# Turning a rounded numerical certificate into a proof: one Si–S σ bond and one unpaired electron of SiS⁻ at 2.45 Å

SiS⁻, with its nuclei 2.45 Å apart along z. We keep 3 electrons in 3 localized ROHF/cc-pVDZ orbitals of the doublet, and freeze the other 28. Filled in the mean field: 1 = σ(Si–S). Half filled: 2 = p(Si). Empty: 3 = σ*(Si–S).

H = Σ h_pq E_pq + ½ Σ (pq|rs) (E_pq E_rs − δ_qr E_ps), where E_pq = a†_p↑ a_q↑ + a†_p↓ a_q↓. It is defined by these rounded integrals, in units of 10 millihartree, with h_pq = h_qp and (pq|rs) = (qp|rs) = (rs|pq). Any others are zero.
h11 = −100, h22 = −59, h33 = −55
(11|11) = 46, (11|22) = 26, (11|33) = 38, (22|22) = 33, (22|33) = 28, (33|33) = 35
(12|12) = 1, (13|13) = 9, (23|23) = 1
(11|13) = −4, (22|13) = 5, (33|13) = −1
(12|23) = 1

Proved bounds are rounded outwards, and the gaps between them come from the printed numbers. Means, estimates and other approximate numbers below are rounded one at a time, so a list of them can miss its exact total in the last digit, and one that shows as zero may just be small.

Let E be the lowest energy of 3 electrons with total spin 1/2. A numerical solver can find a sum of squares that nearly equals H − L, but its output is inexact, so it proves nothing as it stands. The aim is to repair it while giving up as little of L as possible. We keep very few digits here, so that the cost of each step shows.

## A trial state

H is small enough to diagonalize numerically, so we use the ground state and its energy to choose a short trial state, allowing up to nine configurations and 30 determinants in all. For an upper bound, mix these configurations, where |2↑0⟩ means a†_1↑ a†_1↓ a†_2↑ acting on the vacuum, and so on:
φ1 = |2↑0⟩
φ2 = |0↑2⟩
φ3 = |↑↑↓⟩ − 2|↑↓↑⟩ + |↓↑↑⟩
The determinant |2↑0⟩ has the energy −2·100 − 59 + 46 + 2·26 − 1 = −162. By the Slater–Condon rules, the lower triangle of ⟨φi|H + 162|φj⟩ is
φ1: 0
φ2: 9, 83
φ3: −3, 3, 192
Take ψ = 50 φ1 − 5 φ2 + φ3. Then ⟨ψ|H + 162|ψ⟩ = −2563 and ⟨ψ|ψ⟩ = 2531, so E ≤ −162 − 2563/2531 ≤ −163.01.

## The solver's answer

Let e_pqrs = E_pq E_rs − δ_qr E_ps, n_p = E_pp and T_pq = E_pq + E_qp, with numbers in place of subscripts, as in e1123, let N count the electrons, and let S² be the square of their total spin. P_pp = a_p↓ a_p↑ and P_pq = a_q↓ a_p↑ + a_p↓ a_q↑ remove singlet pairs. R_pq = (√2 a_q↑ a_p↑, a_q↓ a_p↑ + a_q↑ a_p↓, √2 a_q↓ a_p↓) removes a triplet pair. S_pq = ½ a_p† σ a_q, with σ the Pauli matrices, is a spin vector. Products of vectors are summed over their components. We give the solver a small penalty, refined over three runs, that favours using fewer operators. The solver says that H − L ≈ Σ G_XY X†Y + Z, with L = −163.04, where
Z = (N − 3)(−41.6 + 20 n1 + 10.1 n2 + 21.7 n3 + 2.9 T13) − 0.9(S² − 0.75)
vanishes on the states in question. G should be positive semidefinite, which would make the first part a sum of squares. It has these blocks, shown by their lower triangles.

Block 1:
P11: 0
P22: 0.1, 1.4
P33: 0.1, 0.9, 0.6
P13: 0, −0.2, −0.5, 3.4

Block 2:
P11†: 2.7
P22†: 0.9, 1.2
P33†: 0.3, 0.1, 0
P13†: −4.7, 1.2, −0.6, 16.8

Block 3:
n1: 1.1
E13: −0.7, 0.4
n2: −2.3, 1.4, 4.6
E31: −0.1, 0, 0.2, 0
n3: 1.1, −0.7, −2.1, −0.1, 1

Block 4:
S11: 0.2
S13: 2.1, 53.2
S22: −0.1, −2.2, 0.1
S31: −0.2, −5.7, 0.2, 0.6
S33: −0.9, 3.1, −0.1, −0.3, 8.3

## What is wrong with it

First, the identity isn't exact. To find the error ε = H − L − Z − Σ G X†Y, put everything in normal order, using
P_pr†P_qs = e_pqrs + e_psrq, halved for each P with two equal indices
E_qp†E_rs = e_pqrs + δ_qr E_ps
S_qp†S_rs = ¾ δ_qr E_ps − ¼ e_pqrs − ½ e_psrq
The adjoints of P and R give the same two-electron terms, along with one-electron terms and constants from their commutators. An operator and its adjoint have the same mean in a real state, so we count them together. For example, here are a few coefficients in H, less those in Z and in each block that has them:
e1111: 23 − 20.675 − 1.35 − 1.1 + 0.15 = 0.025
e1113: −8 − 5.8 + 9.4 + 1.6 + 2.85 = 0.05
e1331: 9 − 0.9 − 3.4 − 16.8 − 0.4 + 12.55 = 0.05
e1333: −2 − 5.8 + 1 + 1.2 + 1.6 + 4.2 = 0.2
e3333: 17.5 − 22.375 − 0.3 − 1 + 6.225 = 0.05
Altogether,
ε = 0.065 + 0.075 E11 − 0.1 E13 − 0.05 E33 + 0.025 e1111 + 0.05 e1113 − 0.1 e1133 + 0.05 e1313 + 0.05 e1331 + 0.2 e1333 − 0.1 e2222 − 0.1 e2233 + 0.05 e3333

Second, an optimal G has eigenvalues at zero, and rounding pushes some of them below it. The blocks' lowest eigenvalues, rounded down and checked exactly, are −0.044, −0.043, −0.104 and −0.048.

## The crudest repair

The mean of each E is at most 2 in size, and that of each e at most 4. Adding up the sizes of the coefficients gives ε ≥ 0.065 − 2·0.225 − 4·0.725 = −3.285. A block whose lowest eigenvalue is −η is at least −η Σ X†X, and each X†X is at most its largest eigenvalue:
block 1: Σ X†X ≤ 1 + 1 + 1 + 2 = 5
block 2: Σ X†X ≤ 1 + 1 + 1 + 2 = 5
block 3: Σ X†X ≤ 4 + 2 + 4 + 2 + 4 = 16
block 4: Σ X†X ≤ 0.75 + 1.5 + 0.75 + 1.5 + 0.75 = 5.25
So E ≥ −163.04 − 3.285 − 5·0.044 − 5·0.043 − 16·0.104 − 5.25·0.048 = −168.676.

## Using the number of pairs

That allows every term of ε to be as bad as the limits of 2 and 4 permit, all at once, although its mean in ψ is only about 0.25. A better way is to treat ε like a Hamiltonian. For a fixed number of particles it is a constant plus a sum over pairs, with its one-particle part shared among each particle's partners. So it is at least that constant, plus the number of singlet pairs times the lowest singlet eigenvalue of that two-particle matrix, and the same for triplets. Here the electrons form 1.5 singlet and 1.5 triplet pairs, and the 3 holes 1.5 and 1.5. With the eigenvalues rounded down,
by electrons, ε ≥ 0.065 − 1.5·0.2 − 1.5·0.138 = −0.442
by holes, ε ≥ −0.835 + 1.5·0.146 + 1.5·0.112 = −0.448

The same method applies to the sum of the terms −η Σ X†X, whose mean in ψ is about −0.92. By electrons, it is at least −0.215 − 1.5·0.504 − 1.5·0.146 = −1.19. By holes, it is at least −1.468 − 1.5·0.086 + 1.5·0.272 = −1.189. So E ≥ −163.04 − 0.442 − 1.189 = −164.671.

## Letting the pair blocks absorb the errors

An error only matters in the directions where G is nearly zero. Elsewhere G can absorb it for nothing. The blocks of P and R are themselves a two-particle matrix for electrons, and those of their adjoints are one for holes. So add ε, and the terms −η Σ X†X of all the other blocks, to one of these before taking its lowest eigenvalues.
With block 1, by electrons, the sum is at least −0.15 − 1.5·0.405 − 1.5·0.275 = −1.17.
With block 2, by holes, the sum is at least −2.303 + 1.5·0.279 + 1.5·0.511 = −1.118.
So E ≥ −163.04 − 1.118 = −164.158.
We try the remaining repairs only by holes.

## Raising only the cheap diagonal entries

Adding η to every diagonal entry of a block costs η times the mean of Σ X†X. It may be cheaper to raise only the entries that its negative directions need, and among those to prefer an X†X with a small mean in ψ.
In block 1 the means are about 0.99, 0.00, 0.01 and 0.00. Adding 0.03 for P11 and 0.12 for P33 makes it positive.
In block 3 the means are about 3.95, 0.02, 1.00, 1.98 and 0.04. Adding 0.07 for n1, 0.31 for E13, 0.03 for E31 and 0.28 for n3 makes it positive.
In block 4 the means are about 0.00, 0.02, 0.75, 1.48 and 0.00. Adding 0.09 for S11, 0.04 for S22 and 0.05 for S31 makes it positive.
With these in place of the terms in η, the sum by holes is at least −2.385 + 1.5·0.127 + 1.5·0.176 = −1.9305. So E ≥ −163.04 − 1.9305 = −164.9705.

## Writing out the squares instead

Another way to make a block positive is to write it as explicit squares. Complete the square on its largest diagonal entry, round the coefficients, and repeat until only rounding errors are left. Squares are positive however they are rounded, and what is left of the block joins ε.
block 1: 3.4|P13 − 0.06 P22 − 0.15 P33|² + 1.39|P22 + 0.07 P11 + 0.63 P33|²
block 3: 4.6|n2 − 0.5 n1 + 0.3 E13 + 0.04 E31 − 0.46 n3|²
block 4: 53.2|S13 + 0.04 S11 − 0.04 S22 − 0.11 S31 + 0.06 S33|² + 8.11|S33 − 0.13 S11 + 0.01 S31|²
With no terms in η, the sum by holes is then at least −0.501682 − 1.5·0.03 + 1.5·0.058 = −0.459682. So E ≥ −163.04 − 0.459682 = −163.499682.

## What each repair costs

| repair | loss from L, in millihartree |
| --- | --- |
| adding up the sizes | 56.4 |
| counting pairs | 16.3 |
| absorbing the errors | 11.2 |
| raising only the cheap entries | 19.3 |
| writing out the squares | 4.60 |

## Result

So, rounding outwards, −163.50 ≤ E ≤ −163.01 is proved for this Hamiltonian. The window is 0.49 wide (about 4.9 millihartree). Diagonalizing in floating point gives E ≈ −163.02, which isn't part of the proof.

# The same method for one Si–S σ bond and one unpaired electron of SiS⁻ at 3.40 Å

SiS⁻, with its nuclei 3.40 Å apart along z. We keep 3 electrons in 3 localized ROHF/cc-pVDZ orbitals of the doublet, and freeze the other 28. Filled in the mean field: 1 = σ(Si–S). Half filled: 2 = p(Si). Empty: 3 = σ*(Si–S).

H = Σ h_pq E_pq + ½ Σ (pq|rs) (E_pq E_rs − δ_qr E_ps), where E_pq = a†_p↑ a_q↑ + a†_p↓ a_q↓. It is defined by these rounded integrals, in units of 10 millihartree, with h_pq = h_qp and (pq|rs) = (qp|rs) = (rs|pq). Any others are zero.
h11 = −64, h22 = −61, h33 = −49, h13 = −7
(11|11) = 31, (11|22) = 25, (11|33) = 30, (22|22) = 35, (22|33) = 22, (33|33) = 33
(12|12) = 1, (13|13) = 11, (23|23) = 1
(22|13) = 8, (33|13) = −5
(12|23) = 1

Let E be the lowest energy of 3 electrons with total spin 1/2.

## A trial state

H is small enough to diagonalize numerically, so we use the ground state and its energy to choose a short trial state, allowing up to nine configurations and 30 determinants in all. For an upper bound, mix these configurations, where |2↑0⟩ means a†_1↑ a†_1↓ a†_2↑ acting on the vacuum, and so on:
φ1 = |2↑0⟩
φ2 = |0↑2⟩
φ3 = |↑↑↓⟩ − |↑↓↑⟩
The determinant |2↑0⟩ has the energy −2·64 − 61 + 31 + 2·25 − 1 = −109. By the Slater–Condon rules, the lower triangle of ⟨φi|H + 109|φj⟩ is
φ1: 0
φ2: 11, 26
φ3: −2, 6, 14
Take ψ = 10 φ1 − 4 φ2 + 2 φ3. Then ⟨ψ|H + 109|ψ⟩ = −584 and ⟨ψ|ψ⟩ = 124, so E ≤ −109 − 584/124 ≤ −113.70.

## The solver's answer

The solver says that H − L ≈ Σ G_XY X†Y + Z, with L = −113.93, where
Z = (N − 3)(−37.4 + 14.5 n1 + 13.2 n2 + 12.8 n3 + 2.4 T13) − 0.4(S² − 0.75)
vanishes on the states in question. G should be positive semidefinite, which would make the first part a sum of squares. It has these blocks, shown by their lower triangles.

Block 1:
P11: 0.3
P22: 0.2, 0.4
P33: 1, 0.5, 4.3
P13: −0.8, 0, −4.4, 5.6

Block 2:
P11†: 0
P22†: 0.2, 1.1
P13†: 0.1, 0.3, 0.1

Block 3:
n1: 0.6
E13: −1.3, 6.3
n2: −1.4, 3.8, 3.5
E31: −0.6, 2.6, 1.6, 1.1
n3: 0.8, −2.4, −2.1, −1, 1.2

Block 4:
E12: 0.5
E21: 0.3, 0.2
E23: 0.5, 0.4, 0.7
E32: 0.2, 0.1, 0.2, 0.1

Block 5:
S11: 0
S13: −0.5, 8.3
S22: 0.1, −1.5, 0.3
S31: 0.2, −3.2, 0.6, 1.2
S33: 0.1, −0.9, 0.2, 0.4, 0.1

## What is wrong with it

First, the identity isn't exact.
For example, here are a few coefficients in H, less those in Z and in each block that has them:
e1111: 15.5 − 14.8 − 0.15 − 0.6 = −0.05
e1113: −4.8 + 1.6 − 0.2 + 3.8 − 0.45 = −0.05
e1122: 25 − 27.9 + 2.8 + 0.05 = −0.05
e1331: 11 − 0.4 − 5.6 − 0.1 − 7.4 + 2.475 = −0.025
e2222: 17.5 − 13.5 − 0.2 − 0.55 − 3.5 + 0.225 = −0.025
Altogether,
ε = 0.13 − 0.25 E13 − 0.125 E22 − 0.1 E33 − 0.05 e1111 − 0.05 e1113 − 0.05 e1122 − 0.1 e1223 + 0.2 e1232 − 0.05 e1322 − 0.025 e1331 + 0.05 e1333 − 0.025 e2222 + 0.1 e2233 + 0.1 e2323 + 0.125 e3333

Second, an optimal G has eigenvalues at zero, and rounding pushes some of them below it. The blocks' lowest eigenvalues, rounded down and checked exactly, are 0.011, −0.063, −0.054, −0.03 and −0.081.

## The crudest repair

Adding up the sizes of the coefficients gives ε ≥ 0.13 − 2·0.475 − 4·0.925 = −4.52. A block whose lowest eigenvalue is −η is at least −η Σ X†X, and each X†X is at most its largest eigenvalue:
block 2: Σ X†X ≤ 1 + 1 + 2 = 4
block 3: Σ X†X ≤ 4 + 2 + 4 + 2 + 4 = 16
block 4: Σ X†X ≤ 2 + 2 + 2 + 2 = 8
block 5: Σ X†X ≤ 0.75 + 1.5 + 0.75 + 1.5 + 0.75 = 5.25
So E ≥ −113.93 − 4.52 − 4·0.063 − 16·0.054 − 8·0.03 − 5.25·0.081 = −120.23125.

## Using the number of pairs

That allows every term of ε to be as bad as the limits of 2 and 4 permit, all at once, although its mean in ψ is only about −0.06. A better way is to treat ε like a Hamiltonian. Here the electrons form 1.5 singlet and 1.5 triplet pairs, and the 3 holes 1.5 and 1.5. With the eigenvalues rounded down,
by electrons, ε ≥ 0.13 − 1.5·0.327 − 1.5·0.125 = −0.548
by holes, ε ≥ 0.03 − 1.5·0.26 − 1.5·0.096 = −0.504

The same method applies to the sum of the terms −η Σ X†X, whose mean in ψ is about −0.63. By electrons, it is at least −0.252 − 1.5·0.278 − 1.5·0.095 = −0.8115. By holes, it is at least −0.648 − 1.5·0.156 + 1.5·0.058 = −0.795. So E ≥ −113.93 − 0.504 − 0.795 = −115.229.

## Letting the pair blocks absorb the errors

The blocks of P and R are themselves a two-particle matrix for electrons, and those of their adjoints are one for holes. So add ε, and the terms −η Σ X†X of all the other blocks, to one of these before taking its lowest eigenvalues.
With block 1, by electrons, the sum is at least −0.122 − 1.5·0.403 − 1.5·0.192 = −1.0145.
With block 2, by holes, the sum is at least −0.618 − 1.5·0.286 − 1.5·0.037 = −1.1025.
So E ≥ −113.93 − 1.0145 = −114.9445.
We try the remaining repairs only by electrons.

## Raising only the cheap diagonal entries

In block 2 the means are about 0.13, 0.00 and 0.03. Adding 0.08 for P11† and 0.04 for P13† makes it positive.
In block 3 the means are about 3.29, 0.29, 1.00, 1.65 and 0.58. Adding 0.09 for n2, 0.04 for E31 and 0.05 for n3 makes it positive.
In block 4 the means are about 0.16, 0.84, 0.26 and 0.94. Adding 0.06 for E21 makes it positive.
In block 5 the means are about 0.05, 0.22, 0.75, 1.23 and 0.05. Adding 0.07 for S11, 0.06 for S31 and 0.15 for S33 makes it positive.
With these in place of the terms in η, the sum by electrons is at least −0.03 − 1.5·0.394 − 1.5·0.167 = −0.8715. So E ≥ −113.93 − 0.8715 = −114.8015.

## Writing out the squares instead

block 2: 1.1|P22† + 0.18 P11† + 0.27 P13†|²
block 3: 6.3|E13 − 0.21 n1 + 0.6 n2 + 0.41 E31 − 0.38 n3|² + 1.23|n2 − 0.49 n1 + 0.04 E31 − 0.54 n3|²
block 4: 0.7|E23 + 0.71 E12 + 0.57 E21 + 0.29 E32|²
block 5: 8.3|S13 − 0.06 S11 − 0.18 S22 − 0.39 S31 − 0.11 S33|²
With no terms in η, the sum by electrons is then at least 0.13398 − 1.5·0.15 − 1.5·0.156 = −0.32502. So E ≥ −113.93 − 0.32502 = −114.25502.

## What each repair costs

| repair | loss from L, in millihartree |
| --- | --- |
| adding up the sizes | 63.0 |
| counting pairs | 13.0 |
| absorbing the errors | 10.1 |
| raising only the cheap entries | 8.71 |
| writing out the squares | 3.25 |

## Result

So, rounding outwards, −114.26 ≤ E ≤ −113.70 is proved for this Hamiltonian. The window is 0.56 wide (about 5.6 millihartree). Diagonalizing in floating point gives E ≈ −113.72, which isn't part of the proof.

# The same method for one O–H σ bond and one lone pair of dihydroxycarbene with its C–O3–H5 angle at 180°

Dihydroxycarbene (CH₂O₂, SMILES O[C]O, with its heavy atoms numbered from the left), with its C–O3–H5 angle set to 180°. Bond lengths in Å: O3–H5 0.99. We keep 4 electrons in 3 atom-centred combinations of RHF/def2-SVP orbitals, and freeze the other 20. They are 1 = sp(O3→H5), 2 = s(H5), 3 = sp(C).

H = Σ h_pq E_pq + ½ Σ (pq|rs) (E_pq E_rs − δ_qr E_ps), where E_pq = a†_p↑ a_q↑ + a†_p↓ a_q↓. It is defined by these rounded integrals, in units of 10 millihartree, with h_pq = h_qp and (pq|rs) = (qp|rs) = (rs|pq). Any others are zero.
h11 = −231, h22 = −138, h33 = −158, h12 = −49, h13 = 1, h23 = −3
(11|11) = 108, (11|22) = 55, (11|33) = 28, (22|22) = 74, (22|33) = 20, (33|33) = 65
(12|12) = 2
(11|12) = −1, (11|13) = 3, (11|23) = −2, (22|12) = 2, (22|13) = 1, (22|23) = −2, (33|13) = −1

Let E be the lowest energy of 4 electrons with total spin 0.

## A trial state

H is small enough to diagonalize numerically, so we use the ground state and its energy to choose a short trial state, allowing up to nine configurations and 30 determinants in all. For an upper bound, mix these configurations, where |↑↓2⟩ means a†_1↑ a†_2↓ a†_3↑ a†_3↓ acting on the vacuum, and so on:
φ1 = |202⟩
φ2 = |↑↓2⟩ − |↓↑2⟩
φ3 = |022⟩
φ4 = |2↑↓⟩ − |2↓↑⟩
φ5 = |↑2↓⟩ − |↓2↑⟩
The determinant |202⟩ has the energy −2·231 − 2·158 + 108 + 65 + 4·28 = −493. By the Slater–Condon rules, the lower triangle of ⟨φi|H + 493|φj⟩ is
φ1: 0
φ2: −100, 52
φ3: 2, −94, 120
φ4: −14, −8, 0, 54
φ5: 0, 14, 4, 96, 156
Take ψ = 50 φ1 + 35 φ2 + 17 φ3 + 7 φ4 − 4 φ5. Then ⟨ψ|H + 493|ψ⟩ = −378498 and ⟨ψ|ψ⟩ = 5369, so E ≤ −493 − 378498/5369 ≤ −563.49.

## The solver's answer

The solver says that H − L ≈ Σ G_XY X†Y + Z, with L = −563.53, where
Z = (N − 4)(−80.4 + 11.9 n1 + 2 n2 + 28 n3 − 0.7 T12 − 1.3 T13 + 0.5 T23) + 1.4 S²
vanishes on the states in question. G should be positive semidefinite, which would make the first part a sum of squares. It has these blocks, shown by their lower triangles.

Block 1:
P11: 2.9
P22: 9.8, 33
P33: 0.2, 0.6, 0
P12: −4.5, −15, −0.3, 6.8
P13: 0.5, 1.6, 0, −0.7, 0.1
P23: −0.9, −3.1, −0.1, 1.4, −0.1, 0.3

Block 2:
R12: 14.2
R13: −1.1, 0.1
R23: −1.4, 0.1, 0.1

Block 3:
P11†: 42.6
P22†: 11.6, 3.1
P33†: 0.2, 0, 0
P12†: 18.5, 5, 0.1, 8
P13†: 1, 0.3, 0, 0.4, 0
P23†: 1.2, 0.3, 0, 0.5, 0, 0

Block 4:
R12†: 29.8
R13†: −1.9, 0.1
R23†: −2.1, 0.1, 0.1

Block 5:
n1: 20.3
E12: −21.1, 29.3
E13: 3.2, −3.1, 0.5
E21: 6.8, −9.7, 1, 3.2
n2: −8.6, 19.2, −1.2, −6.4, 17.9
E23: 0.3, −1.5, 0, 0.5, −1.8, 0.2
E31: −0.4, −1.3, −0.2, 0.5, −2, 0.2, 1
E32: 0.4, 1, 0, −0.3, 2.1, −0.3, 0.3, 1.1
n3: −5.8, 0.7, −1, −0.1, −5, 0.8, 1.2, −1.3, 5.5

## What is wrong with it

First, the identity isn't exact. To find the error ε = H − L − Z − Σ G X†Y, put everything in normal order, using
P_pr†P_qs = e_pqrs + e_psrq, halved for each P with two equal indices
R_pr†R_qs = e_pqrs − e_psrq
For example, here are a few coefficients in H, less those in Z and in each block that has them:
e1122: 55 − 13.2 − 6.8 − 14.2 − 8 − 29.8 + 17.2 = 0.2
e1123: −4 − 1 + 1.4 + 2.2 − 0.8 + 3.8 − 1.4 = 0.2
e1133: 28 − 39.2 − 0.1 − 0.1 − 0.1 + 11.6 = 0.1
e1221: 2 + 1.4 − 6.8 + 14.2 − 8 + 29.8 − 32.5 = 0.1
e1322: 2 + 2.6 − 2.8 − 2.8 − 1 − 4.2 + 6.4 = 0.2
Altogether,
ε = 0.23 − 0.15 E11 − 0.2 E12 − 0.15 E22 − 0.6 E23 − 0.25 E33 + 0.1 e1111 + 0.2 e1122 + 0.2 e1123 + 0.1 e1133 + 0.1 e1221 − 0.2 e1222 + 0.2 e1223 − 0.2 e1231 − 0.2 e1232 + 0.2 e1322 + 0.2 e1333 + 0.1 e2222 + 0.2 e2233 + 0.2 e2333 + 0.05 e3333

Second, an optimal G has eigenvalues at zero, and rounding pushes some of them below it. The blocks' lowest eigenvalues, rounded down and checked exactly, are −0.075, −0.039, −0.102, −0.071 and −0.112.

## The crudest repair

Adding up the sizes of the coefficients gives ε ≥ 0.23 − 2·1.35 − 4·2.45 = −12.27. A block whose lowest eigenvalue is −η is at least −η Σ X†X, and each X†X is at most its largest eigenvalue:
block 1: Σ X†X ≤ 1 + 1 + 1 + 2 + 2 + 2 = 9
block 2: Σ X†X ≤ 6 + 6 + 6 = 18
block 3: Σ X†X ≤ 1 + 1 + 1 + 2 + 2 + 2 = 9
block 4: Σ X†X ≤ 6 + 6 + 6 = 18
block 5: Σ X†X ≤ 4 + 2 + 2 + 2 + 4 + 2 + 2 + 2 + 4 = 24
So E ≥ −563.53 − 12.27 − 9·0.075 − 18·0.039 − 9·0.102 − 18·0.071 − 24·0.112 = −582.061.

## Using the number of pairs

That allows every term of ε to be as bad as the limits of 2 and 4 permit, all at once, although its mean in ψ is only about 0.08. A better way is to treat ε like a Hamiltonian. Here the electrons form 3 singlet and 3 triplet pairs, and the 2 holes 1 and 0. With the eigenvalues rounded down,
by electrons, ε ≥ 0.23 − 3·0.27 − 3·0.122 = −0.946
by holes, ε ≥ 1.43 − 1.448 = −0.018

The same method applies to the sum of the terms −η Σ X†X, whose mean in ψ is about −2.07. By electrons, it is at least −2.196 − 3·0.314 + 3·0.268 = −2.334. By holes, it is at least −2.721 + 0.564 = −2.157. So E ≥ −563.53 − 0.018 − 2.157 = −565.705.

## Letting the pair blocks absorb the errors

The blocks of P and R are themselves a two-particle matrix for electrons, and those of their adjoints are one for holes. So add ε, and the terms −η Σ X†X of all the other blocks, to one of these before taking its lowest eigenvalues.
With blocks 1 and 2, by electrons, the sum is at least −1.966 − 3·0.343 + 3·0.305 = −2.08.
With blocks 3 and 4, by holes, the sum is at least −1.291 − 0.619 = −1.91.
So E ≥ −563.53 − 1.91 = −565.44.
We try the remaining repairs only by holes.

## Raising only the cheap diagonal entries

In block 1 the means are about 0.48, 0.06, 0.98, 0.94, 1.42 and 0.61. Adding 0.1 for P11, 0.05 for P33, 0.1 for P12, 0.04 for P13 and 0.09 for P23 makes it positive.
In block 2 the means are about 0.07, 4.22 and 1.71. Adding 0.05 for R23 makes it positive.
In block 5 the means are about 2.40, 1.03, 0.58, 1.86, 0.71, 1.42, 0.03, 0.04 and 3.93. Adding 0.15 for E12, 0.15 for E13, 0.04 for E21, 0.2 for n2, 0.05 for E23 and 0.04 for n3 makes it positive.
With these in place of the terms in η, the sum by holes is at least −0.44 − 1.049 = −1.489. So E ≥ −563.53 − 1.489 = −565.019.

## Writing out the squares instead

block 1: 33|P22 + 0.3 P11 + 0.02 P33 − 0.45 P12 + 0.05 P13 − 0.09 P23|²
block 2: 14.2|R12 − 0.08 R13 − 0.1 R23|²
block 5: 29.3|E12 − 0.72 n1 − 0.11 E13 − 0.33 E21 + 0.66 n2 − 0.05 E23 − 0.04 E31 + 0.03 E32 + 0.02 n3|² + 5.49|n3 − 0.98 n1 − 0.17 E13 + 0.02 E21 − 0.98 n2 + 0.15 E23 + 0.22 E31 − 0.24 E32|² + 0.76|E32 − 0.34 n1 − 0.17 E13 + 0.02 E21 + 0.3 n2 − 0.08 E23 + 0.83 E31|² + 0.16|E31 + 0.94 n1 − 0.1 E13 + 0.47 E21 − 1.42 n2 + 0.07 E23|²
With no terms in η, the sum by holes is then at least 0.506744 − 2.103 = −1.596256. So E ≥ −563.53 − 1.596256 = −565.126256.

## What each repair costs

| repair | loss from L, in millihartree |
| --- | --- |
| adding up the sizes | 185 |
| counting pairs | 21.8 |
| absorbing the errors | 19.1 |
| raising only the cheap entries | 14.9 |
| writing out the squares | 16.0 |

## Result

So, rounding outwards, −565.02 ≤ E ≤ −563.49 is proved for this Hamiltonian. The window is 1.53 wide (about 15 millihartree). Diagonalizing in floating point gives E ≈ −563.53, which isn't part of the proof.

# The same method for one C–N π bond and one O–H σ bond of cyanic acid with its C–O–H angle at 75°

Cyanic acid (CHNO, SMILES OC#N), with its C–O–H angle set to 75°. Bond lengths in Å: C–N 1.14; O–H 0.96. We keep 4 electrons in 4 atom-centred combinations of RHF/6-31G* orbitals, and freeze the other 18. They are 1 = sp(O→H), 2 = s(H), 3 = p(C), 4 = p(N). Only the Coulomb integrals (pp|qq) are kept, and the mean field of the others is included in h.

H = Σ h_pq E_pq + ½ Σ (pq|rs) (E_pq E_rs − δ_qr E_ps), where E_pq = a†_p↑ a_q↑ + a†_p↓ a_q↓. It is defined by these rounded integrals, in millihartree, with h_pq = h_qp and (pq|rs) = (qp|rs) = (rs|pq). Any others are zero.
h11 = −2059, h22 = −1390, h33 = −1490, h44 = −1358, h12 = −354, h34 = −220
(11|11) = 906, (11|22) = 513, (11|33) = 378, (11|44) = 236, (22|22) = 793, (22|33) = 332, (22|44) = 219, (33|33) = 638, (33|44) = 388, (44|44) = 727

Let E be the lowest energy of 4 electrons with total spin 0.

## A trial state

H is small enough to diagonalize numerically, so we use the ground state and its energy to choose a short trial state, allowing up to nine configurations and 30 determinants in all. For an upper bound, mix these configurations, where |20↑↓⟩ means a†_1↑ a†_1↓ a†_3↑ a†_4↓ acting on the vacuum, and so on:
φ1 = |20↑↓⟩ − |20↓↑⟩
φ2 = |↑↓↑↓⟩ − |↑↓↓↑⟩ − |↓↑↑↓⟩ + |↓↑↓↑⟩
φ3 = |2002⟩
φ4 = |↑↓02⟩ − |↓↑02⟩
φ5 = |02↑↓⟩ − |02↓↑⟩
φ6 = |2020⟩
φ7 = |↑↓20⟩ − |↓↑20⟩
φ8 = |0202⟩
φ9 = |0220⟩
The determinant |20↑↓⟩ has the energy −2·2059 − 1490 − 1358 + 906 + 2·378 + 2·236 + 388 = −4444. By the Slater–Condon rules, the lower triangle of ⟨φi|H + 4444|φj⟩ is
φ1: 0
φ2: −1416, 852
φ3: −440, 0, 187
φ4: 0, −880, −708, 858
φ5: 0, −1416, 0, 0, 2198
φ6: −440, 0, 0, 0, 0, 402
φ7: 0, −880, 0, 0, 0, −708, 1172
φ8: 0, 0, 0, −708, −440, 0, 0, 1344
φ9: 0, 0, 0, 0, −440, 0, −708, 0, 1443
Take ψ = 100 φ1 + 67 φ2 + 85 φ3 + 56 φ4 + 30 φ5 + 62 φ6 + 42 φ7 + 25 φ8 + 19 φ9. Then ⟨ψ|H + 4444|ψ⟩ = −49042062 and ⟨ψ|ψ⟩ = 61611, so E ≤ −4444 − 49042062/61611 ≤ −5239.9.

## The solver's answer

Here we let the solver use only the P and R and their adjoints. The solver says that H − L ≈ Σ G_XY X†Y + Z, with L = −5246.9, where
Z = (N − 4)(−789 + 144 n1 + 98 n2 + 190 n3 − 2 n4 + T12 + 9 T34) + 81 S²
vanishes on the states in question. G should be positive semidefinite, which would make the first part a sum of squares. It has these blocks, shown by their lower triangles.

Block 1:
P11: 139
P22: 22, 543
P12: −101, −120, 94

Block 2:
P33: 344
P44: −113, 489
P34: −59, −170, 90

Block 3:
P13: 23
P14: 0, 30
P23: −37, 1, 60
P24: 2, −52, −4, 89

Block 4:
R12: 115

Block 5:
R13: 1
R14: −1, 8
R23: −1, 2, 1
R24: 3, −15, −3, 30

Block 6:
R34: 79

Block 7:
P11†: 600
P22†: −22, 176
P12†: 100, 119, 102

Block 8:
P33†: 35
P44†: 113, 363
P34†: 50, 161, 71

Block 9:
P13†: 60
P14†: −4, 78
P23†: 37, −1, 22
P24†: −2, 51, 0, 34

Block 10:
R13†: 1
R14†: −3, 19
R23†: 0, −2, 0
R24†: −3, 14, −1, 11

## What is wrong with it

First, the identity isn't exact.
For example, here are a few coefficients in H, less those in Z and in each block that has them:
e1122: 513 − 201.5 − 94 − 115 − 102 = 0.5
e1133: 378 − 293.5 − 23 − 1 − 60 − 1 = −0.5
e1144: 236 − 101.5 − 30 − 8 − 78 − 19 = −0.5
e1244: −2 + 104 + 30 − 102 − 28 = 2
e2244: 219 − 55.5 − 89 − 30 − 34 − 11 = −0.5
Altogether,
ε = −3.1 + 1.25 E11 − 4 E12 − 0.75 E22 − 0.75 E33 + 4 E34 + 0.25 E44 + 0.25 e1111 + 0.5 e1122 − 0.5 e1133 − 2 e1134 − 0.5 e1144 + 2 e1244 − 2 e1332 − 0.25 e2222 + 1.5 e2233 − 2 e2234 − 0.5 e2244 − e2442 + 0.25 e3333 + 0.5 e3344 − e3443 + 0.25 e4444

Second, an optimal G has eigenvalues at zero, and rounding pushes some of them below it. The blocks' lowest eigenvalues, rounded down and checked exactly, are 0.36, 0.4, −0.43, 115, −0.47, 79, −0.37, −0.36, −0.66 and −0.37.

## The crudest repair

Adding up the sizes of the coefficients gives ε ≥ −3.1 − 2·11 − 4·15 = −85.1. A block whose lowest eigenvalue is −η is at least −η Σ X†X, and each X†X is at most its largest eigenvalue:
block 3: Σ X†X ≤ 2 + 2 + 2 + 2 = 8
block 5: Σ X†X ≤ 6 + 6 + 6 + 6 = 24
block 7: Σ X†X ≤ 1 + 1 + 2 = 4
block 8: Σ X†X ≤ 1 + 1 + 2 = 4
block 9: Σ X†X ≤ 2 + 2 + 2 + 2 = 8
block 10: Σ X†X ≤ 6 + 6 + 6 + 6 = 24
So E ≥ −5246.9 − 85.1 − 8·0.43 − 24·0.47 − 4·0.37 − 4·0.36 − 8·0.66 − 24·0.37 = −5363.8.

## Using the number of pairs

That allows every term of ε to be as bad as the limits of 2 and 4 permit, all at once, although its mean in ψ is only about −3.3. A better way is to treat ε like a Hamiltonian. Here the electrons form 3 singlet and 3 triplet pairs, and the 4 holes 3 and 3. With the eigenvalues rounded down,
by electrons, ε ≥ −3.1 − 3·1.82 − 3·0.65 = −10.51
by holes, ε ≥ 5.9 − 3·3.34 − 3·2.46 = −11.5

The same method applies to the sum of the terms −η Σ X†X, whose mean in ψ is about −8.3. By electrons, it is at least −17.08 + 3·0.66 + 3·1.16 = −11.62. By holes, it is at least −14.72 + 3·0.27 + 3·0.77 = −11.6. So E ≥ −5246.9 − 10.51 − 11.6 = −5269.01.

## Letting the pair blocks absorb the errors

The blocks of P and R are themselves a two-particle matrix for electrons, and those of their adjoints are one for holes. So add ε, and the terms −η Σ X†X of all the other blocks, to one of these before taking its lowest eigenvalues.
With blocks 1, 2, 3, 4, 5 and 6, by electrons, the sum is at least −20.18 + 3·0.27 + 3·1.97 = −13.46.
With blocks 7, 8, 9 and 10, by holes, the sum is at least −8.82 − 3·1.3 − 3·0.63 = −14.61.
So E ≥ −5246.9 − 13.46 = −5260.36.
We try the remaining repairs only by electrons.

## Raising only the cheap diagonal entries

In block 7 the means are about 0.05, 0.50 and 0.90. Adding 0.6 for P12† makes it positive.
In block 8 the means are about 0.23, 0.13 and 1.29. Adding 0.1 for P33†, 0.9 for P44† and 0.3 for P34† makes it positive.
In block 9 the means are about 0.30, 0.24, 0.81 and 0.65. Adding 1 for P23† makes it positive.
In block 10 the means are about 0.89, 0.73, 2.42 and 1.96. Adding 0.2 for R13†, 1 for R14† and 0.4 for R23† makes it positive.
With these in place of the terms in η, the sum by electrons is at least −17.5 + 3·0.56 + 3·1.3 = −11.92. So E ≥ −5246.9 − 11.92 = −5258.82.

## Writing out the squares instead

block 7: 600|P11† − 0.04 P22† + 0.17 P12†|² + 175|P22† + 0.7 P12†|²
block 8: 363|P44† + 0.31 P33† + 0.44 P34†|²
block 9: 78|P14† − 0.05 P13† − 0.01 P23† + 0.65 P24†|² + 59.8|P13† + 0.62 P23† + 0.01 P24†|²
block 10: 19|R14† − 0.16 R13† − 0.11 R23† + 0.74 R24†|²
With no terms in η, the sum by electrons is then at least 1.6961 − 3·2.45 − 3·0.17 = −6.1639. So E ≥ −5246.9 − 6.1639 = −5253.0639.

## What each repair costs

| repair | loss from L, in millihartree |
| --- | --- |
| adding up the sizes | 117 |
| counting pairs | 22.1 |
| absorbing the errors | 13.5 |
| raising only the cheap entries | 11.9 |
| writing out the squares | 6.16 |

## Result

So, rounding outwards, −5253.1 ≤ E ≤ −5239.9 is proved for this Hamiltonian. The window is 13.2 millihartree wide. Diagonalizing in floating point gives E ≈ −5240.0, which isn't part of the proof.